Rydberg blockade on a 21-site fragment of the face-centred cubic lattice, at detuning Δ = 0

Among 21 atoms, the blockaded pairs are 1–2, 1–5, 1–6, 1–8, 2–8, 3–4, 3–7, 3–9, 3–10, 4–10, 5–6, 5–11, 5–13, 6–7, 6–8, 6–12, 6–13, 7–9, 7–10, 7–12, 7–14, 8–10, 8–13, 9–14, 9–15, 10–14, 11–13, 12–16, 12–17, 12–18, 12–19, 13–18, 14–15, 14–19, 16–17, 16–18, 16–20, 17–19, 17–21, 18–19, 18–20, 19–21. No such pair may be doubly excited. In units of half the Rabi frequency, H = −Σ σˣᵢ − Δk on the allowed configurations, where k counts excited atoms and Δ = 0. Bound the lowest energy E₀.

Bounds, including those on Hψ/ψ, ⟨k⟩ and the cliques' levels, are rounded outwards (lower ones down, upper ones up). Widths come from the printed bounds.

Keeping the blockade only inside the cliques {1,2,8}, {3,4,10}, {5,11,13}, {6,7,12}, {9,14,15}, {16,18,20}, {17,19,21} enlarges the space, which can only lower the energy. Each clique is then a superatom whose drive grows as √size, with lowest level −√3 > −1.733, so E₀ ≥ −7×1.733 = −12.131.

Off-diagonal elements are ≤ 0, so E₀ ≥ min Hψ/ψ for any ψ > 0 (Barta). The N(k) configurations with k excitations leave at most F(k) atoms free to be excited. Take ψ = 0.58ᵏ. Then Hψ/ψ (last column) is lowest for an excited set that leaves the most free:
k | N | such a set | its free atoms | F | −k/0.58 − 0.58F ≥
0 | 1 | {} | {1…21} | 21 | −12.18
1 | 21 | {2} | {3…7,9…21} | 18 | −12.17
2 | 168 | {2,4} | {5,6,7,9,11…21} | 15 | −12.15
3 | 660 | {2,4,11} | {6,7,9,12,14…21} | 12 | −12.14
4 | 1368 | {2,4,6,11} | {9,14…21} | 9 | −12.12
5 | 1488 | {1,4,7,11,15} | {16…21} | 6 | −12.11
6 | 769 | {1,4,7,11,15,20} | {17,19,21} | 3 | −12.09
7 | 135 | {1,3,11,12,14,20,21} | {} | 0 | −12.07
So this ψ gives E₀ ≥ −12.18. From above, ψ = 0.55ᵏ weights the rows by N×0.3025ᵏ ≈ 1, 6.35, 15.4, 18.3, 11.5, 3.77, 0.589, 0.0313. The unrounded weights give ⟨k⟩ ≥ 2.820, so E₀ ≤ −(2/0.55)⟨k⟩ ≤ −10.25.

Now let ψ be any function of k. Barta gives E₀ ≥ −12.13 if every ratio r(k) = ψ(k+1)/ψ(k) has F(k)r(k) ≤ 12.13 − k/r(k−1). Rounding each down:
  r(0) = 12.13/21 → 0.5776
  r(1) = (12.13 − 1/0.5776)/18 → 0.5777
  r(2) = (12.13 − 2/0.5777)/15 → 0.5778
  r(3) = (12.13 − 3/0.5778)/12 → 0.5781
  r(4) = (12.13 − 4/0.5781)/9 → 0.5789
  r(5) = (12.13 − 5/0.5789)/6 → 0.5821
  r(6) = (12.13 − 6/0.5821)/3 → 0.6074
and finally 12.13 − 7/0.6074 ≈ 0.61 ≥ 0. This is a tridiagonal eigenproblem with squared off-diagonals (k+1)F(k) = 21, 36, 45, 48, 45, 36, 21. Rayleigh's upper bound replaces F(k) by its mean (k+1)N(k+1)/N(k), giving 21, 2²×168/21 ≈ 32.0, 3²×660/168 ≈ 35.4, 4²×1368/660 ≈ 33.2, 5²×1488/1368 ≈ 27.2, 6²×769/1488 ≈ 18.6, 7²×135/769 ≈ 8.60.

Barta's and Rayleigh's bounds, each optimized separately, with parameters counted after symmetry and widths relative to the 10.5339 that driving provably gains:
  ψ(k), from the two tridiagonal eigenvalues (7 parameters): [−12.1244, −10.2744], 18%
  a factor per excited atom (4 parameters): [−12.1244, −10.4944], 15%
  × a function of k (10 parameters): [−11.5765, −10.4994], 10%
  × a factor per free atom (13 parameters, 0.1 s): [−10.7543, −10.5317], 2.1%
  × second-neighbour pair factors (23 parameters, 0.2 s): [−10.6414, −10.5329], 1.0%
  eigenvector (all 4610 configurations): [−10.5340, −10.5339]

Elsewhere ψ(k) gives [−4.53, −4.23] at Δ = −4, [−21.01, −18.31] at Δ = 2 and [−141.05, −140.43] at Δ = 20. For large Δ the ends approach −7Δ − 21/Δ and −7Δ − 8.60/Δ.